Five quantum particles joined as a network of 7 bonds: bounds from springs

Five distinguishable particles of mass 1 move in the two-dimensional continuum at zero total momentum. They are bonded along 13, 14, 15, 23, 24, 25, 35, and H = Σpᵢ²/2mᵢ + Σ_bonds v(r), with ħ = 1. Bound the ground-state energy E for v = −1/√r and v = r.

Bounds are rounded outwards (lower ones down, upper ones up), and the constants in their formulas in the safe direction; error margins can move even an exact value by one in its last digit. Percentages come from the printed numbers.

If the kinetic energy is at least Σap², with each p conjugate to its bond, then E is at least the sum of the lowest levels e(a) of ap² + v. The naive split divides each particle's 1/2m equally among its bonds. Any springs kr²/2 on the bonds give a split that wastes nothing: if their ground state has ⟨r²⟩ = D on a bond, then a = kD²/2 and p = Σₗ⟨rₗ·r⟩pₗ/⟨r²⟩ (optimized Hall–Post). In the tables D, a and e are rounded down in turn, and sums count each bond of a row. For k = 1 the normal modes' z = ω² solve (z − 2)(z − 3)(z − 4)(z − 5) = 0, and are 2, 3, 4, 5, so Σω = ΣD ≈ 7.382.
bonds | naive a | D | a
13, 15, 23, 25 | 1/6 + 1/6 = 1/3 | 1.029204 | 0.529630
14, 24 | 1/6 + 1/4 = 5/12 | 1.132757 | 0.641569
35 | 1/6 + 1/6 = 1/3 | 0.999999 | 0.499999

For v = −1/√r, scaling gives e(a) ≥ −0.645655/a^(1/3). The best springs obey k ∝ 1/D^(5/4), solved by iteration (0.04 s) and rounded.
bond | naive e | e at k = 1 | tuned k | D | a | e
13 (×4) | −0.9312 | −0.7981 | 0.94 | 1.06924 | 0.53733 | −0.7942
14 (×2) | −0.8645 | −0.7487 | 0.75 | 1.28024 | 0.61463 | −0.7594
35 | −0.9312 | −0.8135 | 1 | 1.01534 | 0.51545 | −0.8053
Summing over bonds gives E ≥ −6.3850 (naive), −5.5033 (k = 1) and −5.5009 (tuned k). Parabolas α + 0.149 kr²/2 that touch v lie above it, so envelope theory gives Σα + Σω ≤ −6.7103 + 6.9561 × √0.149, and E ≤ −4.0252. A Gaussian with variances sD has ⟨H⟩ ≤ 1.7391/s − 7.0173/s^(1/4), so E ≤ −5.2782 at s = 0.988. Write it as exp(−ρ²/4s). Any function of this hyperradius ρ sees at most −0.86955∇² − 11.320/√ρ in 8 dimensions, the operator that reproduces those terms, so E ≤ −5.3417. A sum of 50 Gaussians reaches −5.4092 (7.4 s).
Thus −5.5009 ≤ E ≤ −5.4092. Relative to the best upper bound, the three splits fall short by 18%, 1.7% and 1.7%, and the envelope misses by 26%. Tuning the springs closes 3% of the gap left at k = 1.

For v = r, scaling gives e(a) ≥ 1.73721 a^(1/3). The best springs obey k ∝ 1/√D, solved by iteration (0.04 s) and rounded.
bond | naive e | e at k = 1 | tuned k | D | a | e
13 (×4) | 1.204 | 1.40553 | 0.98 | 1.041156 | 0.531162 | 1.40689
14 (×2) | 1.297 | 1.49830 | 0.93 | 1.168829 | 0.635264 | 1.49338
35 | 1.204 | 1.37882 | 1 | 1.005037 | 0.505049 | 1.38345
Summing over bonds gives E ≥ 8.614 (naive), 9.99754 (k = 1) and 9.99777 (tuned k). Parabolas α + 0.997 kr²/2 that touch v lie above it, so envelope theory gives Σα + Σω ≤ 3.627 + 7.261 × √0.997, and E ≤ 10.878. A Gaussian with variances sD has ⟨H⟩ ≤ 1.8151/s + 9.0819 √s, so E ≤ 10.036 at s = 0.543. Functions of its hyperradius see at most −0.90755∇² + 3.3126 ρ in 8 dimensions, so E ≤ 10.022. A sum of 50 Gaussians reaches 10.012 (7.7 s).
Thus 9.99777 ≤ E ≤ 10.012. Relative to the best upper bound, the three splits fall short by 14%, 0.14% and 0.14%, and the envelope misses by 8.6%. Tuning the springs closes 2% of the gap left at k = 1.